Is there a gap in a weighted Fredkin chain?

Each site of an infinite chain has the states |u⟩, |d⟩, and H = Σhᵢ, where hᵢ acts on 3 consecutive sites as P₁ + 2P₂ + P₃, with orthogonal projectors on
P₁: |udu⟩ − |uud⟩
P₂: |dud⟩ − 4|udd⟩
P₃: |uuu⟩
Bound Δ, the infimum of the positive spectrum over all finite defects and domain walls between zero-energy states.

All bounds are rounded outwards (lower ones down, upper ones up). The percentage width comes from the printed bounds, as does the percentage after “at least”, which is rounded down.

The moves conserve the count N(d). Up to period 3, the repeating pattern on which no term acts is d.

Upper bounds. H maps a finite defect in such patterns only to other shapes and positions of it, and any positive level among these is at least Δ (z is the Bloch phase per step, tried at ±1). A search of hundreds of defects for low levels gave this example:
- …ddd u ddd… only hops, in steps of 1. On it 17H = 34 − 8z − 8z⁻¹. At z = 1 this is 18/17.

On 4 sites, h₁+h₂ splits the strings on which it acts into connected classes:
uuuu: 2
uuud uudu uduu: [[3,−1,0], [−1,2,−1], [0,−1,1]]/2, characteristic polynomial (x − 1)(4x² − 8x + 1), eigenvalues (2 − √3)/2, 1, (2 + √3)/2
uudd udud: [[81,−33], [−33,21]]/34, characteristic polynomial 17x² − 51x + 9, eigenvalues (51 − 3√221)/34, (51 + 3√221)/34
uddu duud dudu: [[64,0,−16], [0,17,−17], [−16,−17,21]]/34, characteristic polynomial x(17x² − 51x + 33), eigenvalues 0, (51 − √357)/34, (51 + √357)/34
uddd dudd ddud: [[32,−8,0], [−8,34,−8], [0,−8,2]]/17, eigenvalues 0, 26/17, 42/17
duuu: 1

On 5 sites, h₁+h₂+h₃ has these classes:
uuuuu: 3
uuuud uuudu uuduu uduuu: [[5,−1,0,0], [−1,4,−1,0], [0,−1,2,−1], [0,0,−1,3]]/2, characteristic polynomial (x − 2)(2x³ − 10x² + 14x − 5), eigenvalues 0.548, 1.60, 2, 2.85
uuudd uudud uuddu uduud ududu: [[115,−33,0,0,0], [−33,38,0,−17,0], [0,0,81,0,−33], [0,−17,0,34,−17], [0,0,−33,−17,38]]/34, eigenvalues 0.158, 0.675, 1.47, 2.94, …
uuddd ududd uddud duudd dudud: [[81,−33,0,0,0], [−33,85,−16,0,0], [0,−16,68,0,−16], [0,0,0,81,−33], [0,0,−16,−33,25]]/34, eigenvalues 0.178, 1.33, 2.12, 2.87, …
udduu duuud duudu duduu: [[64,0,0,−16], [0,51,−17,0], [0,−17,34,−17], [−16,0,−17,21]]/34, characteristic polynomial 68x⁴ − 340x³ + 557x² − 315x + 32, eigenvalues 0.129, 0.962, 1.82, 2.09
udddu duddu dduud ddudu: [[64,−16,0,0], [−16,68,0,−16], [0,0,17,−17], [0,−16,−17,21]]/34, characteristic polynomial x(289x³ − 1445x² + 2231x − 1058), eigenvalues 0, 0.932, 1.58, 2.49
udddd duddd ddudd dddud: [[32,−8,0,0], [−8,34,−8,0], [0,−8,34,−8], [0,0,−8,2]]/17, characteristic polynomial x(x − 2)(289x² − 1156x + 1028), eigenvalues 0, (34 − 8√2)/17, 2, (34 + 8√2)/17
duuuu: 2
dduuu: 1

A short certificate, checked exactly, is M = 0.42{h₁,h₂} + 0.3{h₂,h₃} + 0.28{h₃,h₄} + 0.65{h₁,h₃} + 0.35{h₂,h₄} + {h₁,h₄} + ΣᵢΣ_P aᵢ(P) g(P) Pᵢ ≥ 0, where h = Σg(P) P:
projector | g | a₁, a₂, a₃, a₄ | g − Σa
P₁ | 1 | 0, 0.32, 0.3, 0.14 | 0.24
P₂ | 2 | 0.15, 0.78, 0.43, 0.4 | 0.24
P₃ | 1 | −0.09, 0.2, 0.63, 0.02 | 0.24
The anticommutators have total weight 1 at each distance up to 3, as in H², and farther terms commute and have products ≥ 0. So the translates of M add up to at most H² − 0.24H, and Δ ≥ 0.24.

Lower bounds. Let εₘ be the least nonzero level of m consecutive terms with open ends. Terms more than 2 apart commute, so their products are ≥ 0, and ‖h‖ ≤ 2. Squaring the block and adding its translates, as Knabe did, then gives Δ ≥ (mεₘ − 2² × 2)/(m − 2), which no length below makes positive. More flexibly, a semidefinite program makes Σᵢⱼhᵢhⱼ/(m − |i − j|) − γΣhᵢ/m + Y⊗1 − 1⊗Y ≥ 0 on the block, where Y acts on the excited states of m − 1 terms, within each class of strings that they connect. Over all translates Y cancels and only distant products are missing, so H² ≥ γH and Δ ≥ γ.
m | largest matrix | εₘ ≥ | in the class of | unknowns in Y | γ | seconds
3 | 5 | 0.1285 | udduu | 17 | fails (≈ −0.036) | 0.03
4 | 9 | 0.1282 | uddduu | 65 | 0.429 | 0.08
5 | 14 | 0.1281 | udddduu | 219 | 0.550 | 0.1
6 | 28 | 0.1281 | uddddduu | 749 | 0.795 | 0.4
7 | 48 | 0.1281 | udddddduu | 2561 | 0.902 | 5
8 | 90 | 0.1281 | uddddddduu | – | not run | 0.07
9 | 165 | 0.1281 | udddddddduu | – | not run | 0.1

What mattered at m = 6. Each version of that inequality is limited by a worst block state (uncertified), whose products at distance 0, 1, … add up to about the best γ, in units of its energy. With Y = 0 it has ≈0, ≈0, ≈0, 1, 66, 33% of its energy on successive terms, whereas Y forces equal shares.
version | % of its energy in the leading parts of h | products by distance | γ
Y = 0 | P₁: 67, P₂: 33 | 1.334, −1.397, 0.014, ≈0, ≈0, ≈0 | none
no products beyond distance 2 | P₁: 64, P₂: 27, P₃: 9 | 1.272, −1.140, 0.216 | 0.347
full | P₁: 65, P₂: 18, P₃: 17 | 1.179, −1.097, 0.311, 0.118, 0.168, 0.117 | 0.795

So 0.902 ≤ Δ ≤ 18/17, a width of 15% of the upper bound. The level ε₉ ≤ 0.1282, with ≈0, ≈0, ≈0, ≈0, ≈0, ≈0, <1, 50, 50% of its energy on successive terms, lies at least 85% below Δ: the ends put it inside the bulk gap.